Is there a bond in the 4fδu state of an electron and the charges 0.5 and 0.5?

An electron in ℝ³ has H = −½Δ − 0.5/r_A − 0.5/r_B in atomic units, with A and B fixed R apart. In ξ = (r_A+r_B)/R and η = (r_B−r_A)/R, the level that becomes 4f in the united atom, 4fδu, has axial angular momentum m = 2, no node in ξ and one node in η. With its energy E(R), does W = E + 0.25/R have a well, or dip under its limit at infinite R?

Bounds are rounded outwards (lower ones down, upper ones up), with the well's depth and R²E rounded down, distances after "good to" up, and chords' coefficients to the nearest. The percentage comes from the printed numbers.

At large R, 4fδu becomes the antisymmetric pair of n = 3 parabolic states with n₁ = 0, n₂ = 0, at −1/72. There W ≈ −1/72 − 1/(4R) + 72/R³ (uncertified), which attracts at long range through the charges 0.5 and −0.5 of the fragments.

With E = −2p²/R², 2r_Ar_B(H−E) is the sum of X = −∂(ξ²−1)∂ + 4/(ξ²−1) + p²(ξ²−1) − Rξ on ξ > 1 and Y = −∂(1−η²)∂ + 4/(1−η²) + p²(1−η²) on |η| < 1. X's lowest eigenvalue α and Y's second β grow with p and cancel at the level, so 4fδu lies above a trial energy exactly when α + β > 0 there. On Laguerre and Legendre series, X and Y are diagonal plus a sum of squares. Dropping the squares beyond a cut gives exact floors under α and β, and zeroing the coefficients beyond it gives ceilings.
An uncertified scan of the curve suggests three distances, and their energies the trial value W = −0.0189, where p² = 0.125R + 0.00945R²:
R = 30, p² ≈ 12.255: α ≥ −19.75 and β ≥ 19.81, so α + β ≥ 0.06.
R = 35, p² ≈ 15.951: α ≤ −22.06 and β ≤ 22.02, so α + β ≤ −0.04.
R = 40, p² ≈ 20.120: α ≥ −24.33 and β ≥ 24.41, so α + β ≥ 0.08.
So W is under −0.0189 at 35 but above it at 30 and 40, and has a minimum between. Shorter cuts at N Laguerre and L Legendre terms of the right parity show how many that takes:
N | L | W(30) ≥ | W(35) ≤ | W(40) ≥ | well? | time
2 | 2 | −0.01913 | −0.01890 | −0.01981 | undecided | 7 ms
2 | 3 | −0.01894 | −0.01891 | −0.01892 | undecided | 7 ms
3 | 3 | −0.01884 | −0.01893 | −0.01884 | yes | 7 ms

Closer triples narrow it. W(34) is at least 8.7×10⁻⁶ under W(33) and 9.8×10⁻⁷ under W(35). W(34.4) is at least 1.6×10⁻⁷ under W(34.2) and 2.0×10⁻⁷ under W(34.6). So a minimum lies within 0.2 of 34.4, where W ≤ −0.01894.

Here are more enclosures along 4fδu. The kinetic energy T, and W's slope, which the virial theorem gives as −(W+T)/R from unrounded values, are uncertified.
R | E | W + 1/72 | T | slope
21 | [−0.02919, −0.02918] | [−0.00340, −0.00338] | 0.0247 | −0.00035
28 | [−0.02762, −0.02761] | [−0.00481, −0.00479] | 0.0213 | −9.3×10⁻⁵
34 | [−0.02630, −0.02629] | [−0.00506, −0.00504] | 0.0191 | −4×10⁻⁶
43 | [−0.02452, −0.02451] | [−0.00482, −0.00480] | 0.0168 | 4.5×10⁻⁵
55 | [−0.02262, −0.02261] | [−0.00419, −0.00417] | 0.0151 | 5.5×10⁻⁵
86 | [−0.01964, −0.01963] | [−0.00285, −0.00283] | 0.0140 | 3.2×10⁻⁵
120 | [−0.01803, −0.01802] | [−0.00206, −0.00204] | 0.0139 | 1.7×10⁻⁵

To cover the gaps between these points, note that the product RE falls as R grows, with slope −T. So a floor under E at R keeps W ≥ −0.023 inwards as far as (RE + 0.25)/(−0.023):
E(120) ≥ −0.0181 gives RW ≥ −1.922, good to 84.
E(84) ≥ −0.0198 gives RW ≥ −1.4132, good to 62.
E(62) ≥ −0.0218 gives RW ≥ −1.1016, good to 48.
E(48) ≥ −0.0237 gives RW ≥ −0.8876, good to 38.6.
E(38.6) ≥ −0.0254 gives RW ≥ −0.73044, good to 31.8.
E(31.8) ≥ −0.0268 gives RW ≥ −0.60224, good to 26.2.
E(26.2) ≥ −0.0281 gives RW ≥ −0.48622, good to 21.2.
E(21.2) ≥ −0.0292 gives RW ≥ −0.36904, good to 16.1.
E(16.1) ≥ −0.0302 gives RW ≥ −0.23622, good to 10.3.
E(10.3) ≥ −0.031 gives RW ≥ −0.0693, good to 3.1.
E(3.1) ≥ −0.0313 gives RW ≥ 0.15297, good to 0.
That is 11 steps. W ≥ −0.0198 takes 27 steps (0.2 s). W ≥ −0.01905 takes 80 steps (0.4 s).

As the lowest level of its symmetry, 4fδu also has a concave R²E, since in lengths scaled by R it is the minimum of expectation values that are linear in R. So its chords are floors. W ≥ −0.0198 takes 7 chords, among them (coefficients rounded)
10 to 20: R²E from −3.1 to −11.76, so W ≥ 5.56/R² − 0.616/R ≥ −0.01707
20 to 30: R²E from −11.76 to −24.45, so W ≥ 13.62/R² − 1.019/R ≥ −0.01906
30 to 50: R²E from −24.45 to −58.37, so W ≥ 26.43/R² − 1.446/R ≥ −0.01978
50 to 80: R²E from −58.37 to −128.35, so W ≥ 58.2633/R² − 2.08267/R ≥ −0.01862
80 to 120: R²E from −128.35 to −259.59, so W ≥ 134.13/R² − 3.031/R ≥ −0.01713
The closer floor −0.018955 takes 13 chords.

So the least W for R ≤ 120 is in [−0.018955, −0.01894], a gap of 0.30% of the depth 0.00505 that comes next. 4fδu is bound by at least 0.00505 hartree (0.13 eV) against −1/72. Multiplying both charges by t, at R/t, multiplies E by t² and the repulsion by t³, so it stays bound for t < 1 + 0.00505×34.4/0.25, which is at least 1.69.